Diamagnetism and the Landau bound combined

A particle in the plane has H = Π² + V, where Π = p − A and ħ = 2m = 1. The field curl A is B = r² + 2, and V = r² − r. Enclose its lowest energy E₀ over all angular momenta.

Bounds are rounded outwards (lower ones down, upper ones up). Gaps and percentages come from the rounded numbers as printed.

As [Π₁, Π₂] = iB, Π² − B is a square. By the diamagnetic inequality also Π² ≥ div W − W² for any radial field W, with div W = W′ + W/r. Mixing them in shares θ and 1 − θ gives H ≥ U = V + θB + (1 − θ)(div W − W²).

θ = 1 has U = 2r² − r + 2, and
  U − 15/8 = 2r² − r + 1/8 = 2(r − 1/4)² ≥ 0
so E₀ ≥ 15/8 = 1.875.

θ = 0 with W = 2r/3 has
  U = r² − r + (4/3 − 4r²/9) = 5r²/9 − r + 4/3
  U − 7/8 = 5r²/9 − r + 11/24 = (5/9)(r − 9/10)² + 1/120 ≥ 0
so E₀ ≥ 7/8 = 0.875.

θ = 3/4 with W = 2r has
  U = r² − r + (3/4)(r² + 2) + (1/4)(4 − 4r²) = 3r²/4 − r + 5/2
  U − 13/6 = 3r²/4 − r + 1/3 = (3/4)(r − 2/3)² ≥ 0
so E₀ ≥ 13/6 > 2.166.

Upper bound. Take A azimuthal, of size r³/4 + r. Radial states see the potential r⁶/16 + r⁴/2 + 2r² − r. The state ψ = e^(−a²r²/2) has ⟨rⁿ⁺²⟩/⟨rⁿ⟩ = (n + 2)/(2a²) and ⟨r⟩ = √π/(2a), and kinetic energy a². So ⟨H⟩ = a² + 3/(8a⁶) + 1/a⁴ + 2/a² − √π/(2a), which has a minimum near a = 1.31, and a = 4/3 gives E₀ ≤ 16/9 + 2187/32768 + 81/256 + 9/8 − 3√π/8 < 2.622.

So 2.166 ≤ E₀ ≤ 2.622, a gap of 17% of ⟨Π²⟩ (2.69). Numerically (uncertified) E₀ ≈ 2.5964. On the same scale the lower bounds 1.875, 0.875 and 2.166 miss it by 27%, 64% and 16%, and the upper by 0.95%.